A moment bootstrap for the t–J model on the strained honeycomb lattice at n = 1/2

Spin-½ electrons move on an infinite two-dimensional lattice with sites A and B in each cell, and the operators c are projected so that no site is doubly occupied. Each cell's bonds, with the far end's cell offset in brackets, are of two types:
  α (zigzag chains): B–A(1,0), B–A(0,1), with t = 1, J = 1
  β (between chains): A–B, with t = 1.5, J = 2.25
Each site has three bonds.

  H = Σ_bonds [−t T_ij + J(S_i·S_j − (1/4) n_i n_j)],

with T_ij = Σ_σ (c†_iσ c_jσ + h.c.), n_i = n_i↑ + n_i↓ and S_i the spin at i. There are n = 1/2 electrons per site, or 1 per cell, and e is the ground-state energy per site. Which families of operators raise the lower bound on e most?

Bounds on e are rounded outwards (lower ones down, upper ones up), and a tiny safety margin can shift even round values. Gaps and percentages come from the rounded bounds.

For any operators O_a, the matrix ⟨O_a† O_b⟩ is positive semidefinite. The expectation values (moments) of a ground state averaged over the symmetries of H obey this. So the least energy of all symmetric moments that do, and that have the given density, is a lower bound, which a sum of squares certifies. Sites are named by position, so B10 is site B of cell (1,0). The equation of motion
  [c↑(A11), H] = −[c↑(B01) + c↑(B10)] − 1.5 c↑(B11) − 0.25 [n(B01) + n(B10)] c↑(A11) + 0.5([S(B01) + S(B10)]·σ c(A11))↑ + 0.5 n(A11) [c↑(B01) + c↑(B10)] − (S(A11)·σ [c(B01) + c(B10)])↑ − 0.5625 n(B11) c↑(A11) + 1.125(S(B11)·σ c(A11))↑ + 0.75 n(A11) c↑(B11) − 1.5(S(A11)·σ c(B11))↑
suggests which O to try, with σ the Pauli matrices.

Positive density matrices on single bonds, kept throughout, give e ≥ −1.7501. At that optimum the amplitudes g = ⟨c†_i↑ c_j↑⟩ around a site have Σg² = 3 × 0.250² ≈ 0.188, about at Pauli's limit ⟨n↑⟩(1 − ⟨n↑⟩) = 0.250 × 0.750 ≈ 0.188. Operators are taken from windows: those of radius 0 to 7, counted in bonds, around the site A00 hold 1, 4, 10, 19, 31, 46, 64 and 85 sites. Taking as O every c_i and c†_i in the largest window gives −1.5219. That optimum has Σg² = 2 × 0.187² + 0.114² ≈ 0.083. The site is empty, spin up or spin down with probabilities 0.500, 0.250 and 0.250, and Cauchy–Schwarz limits Σg² to 0.500 × 0.250 ≈ 0.125. With windows of radius 0, 1, 2, 3, 5 and 7 this bound is −1.7501, −1.6285, −1.5596, −1.5365, −1.5249 and −1.5219.

Upper bounds come from trial states. Uncorrelated sites, filled at random, have energy −17/128. A Fermi sea with one fixed spin direction on each site (a net spin of 0.25 per site) gives e ≤ −0.9403. Separate strips holding 11/12 of the bonds, in matrix-product states of bond dimension 120, give e ≤ −1.0938. A gap is the distance from a lower bound to −1.0938, relative to the energy −17/128 + 1.0938 ≈ 0.9610 gained over the uncorrelated sites.

Each round now tries every remaining family and keeps the best. One-site operators fill the window of radius 3, and the others that of radius 2, which has 9 bonds. Here a pair i, j is a bond; a triple i, j, k is any three connected sites; l is two bonds from i; ñ_i = n_i − 2/3. Adjoints and all spin components are included. The 5-site ρ is the density matrix of the sites A01 B01 A10 B10 A11. A ground state also has ⟨[H, O]⟩ = 0, which is tried for number-conserving O of low degree whose equation needs no new moments. Each entry is the rise of the rounded lower bound, in percent of the distance 0.4281 from −1.5219 to the upper bound, and 0 stands for anything under 0.05.
family | new moments at first | round 1 | round 2 | round 3
{n_i, S_i, c†_i c_j} | 156 | 24.2 | 2.8 | 0
c_i c_j | 28 | 0 | 0 | 0
ñ_i c_j | 227 | 8.7 | 4.3 | kept
S_i c_j | 269 | 59.9 | kept | kept
S_i S_j | 40 | 0 | 0 | 0
c_i c_j c_k | 175 | 0 | 0 | 1.1
S_i c_l | 571 | 0.8 | 2.6 | 2.8
5-site ρ | 300 | 50.1 | 4.1 | 1.1
⟨[H, O]⟩ = 0 | 0 | no equations | no equations | 0.1
Once S_i c_j is in, the gain from S_i c_l grows from 0.8% to 2.6%. Once ñ_i c_j is in, the gain from c_i c_j c_k grows from 0% to 1.1%. Most of what 5-site ρ offered in round 1 is also supplied by S_i c_j. Most of what {n_i, S_i, c†_i c_j} offered in round 1 is also supplied by S_i c_j.

In the ladder each row adds to those above it. The last columns are some uncertified means at one optimum. Sums and limits use their unrounded values.
added | moments | largest matrix | seconds for this solve alone | lower bound | gap | T_ij on α | S_i·S_j on α | T_ij on β | S_i·S_j on β | n_i n_j on β | Σg² | its Cauchy–Schwarz limit
bonds only | 7 | 2 | <0.1 | −1.7501 | 68% | 1.000 | 0.000 | 1.000 | 0.000 | 0.000 | 0.188 | 0.125
c_i | 129 | 85 | 0.3 | −1.5219 | 45% | 0.748 | −0.095 | 0.456 | −0.204 | 0.272 | 0.083 | 0.125
S_i c_j | 398 | 103 | 0.7 | −1.2656 | 18% | 0.504 | −0.087 | 0.534 | −0.137 | 0.223 | 0.050 | 0.125
ñ_i c_j | 692 | 121 | 1 | −1.2473 | 16% | 0.506 | −0.079 | 0.575 | −0.116 | 0.184 | 0.053 | 0.125
S_i c_l | 1551 | 151 | 6 | −1.2353 | 15% | 0.504 | −0.075 | 0.572 | −0.114 | 0.182 | 0.052 | 0.125
all the others at once | 2063 | 151 | 9 | −1.2306 | 14% | 0.505 | −0.073 | 0.575 | −0.109 | 0.183 | 0.053 | 0.125

From the bound −1.2353 after round 3, leaving out S_i c_j costs 0.2442; c_i costs 0.1798; ñ_i c_j costs 0.0192; S_i c_l costs 0.0120.

The gap 0.1368 of the best bound splits among the terms of H by the difference of their uncertified means:
term | coefficient per site | mean in the bound | in the best trial state | part of the gap
T_ij on α bonds | −1 | 0.505 | 0.348 | 0.157
S_i·S_j on α bonds | 1 | −0.073 | −0.054 | 0.019
n_i n_j on α bonds | −0.25 | 0.191 | 0.222 | −0.008
T_ij on β bonds | −0.75 | 0.575 | 0.645 | −0.053
S_i·S_j on β bonds | 1.125 | −0.109 | −0.095 | 0.016
n_i n_j on β bonds | −9/32 | 0.183 | 0.163 | 0.006

Result: −1.2306 ≤ e ≤ −1.0938, a gap of 14%. The best mean-field energy found, −0.9403, is too high by 0.1535 to 0.2903.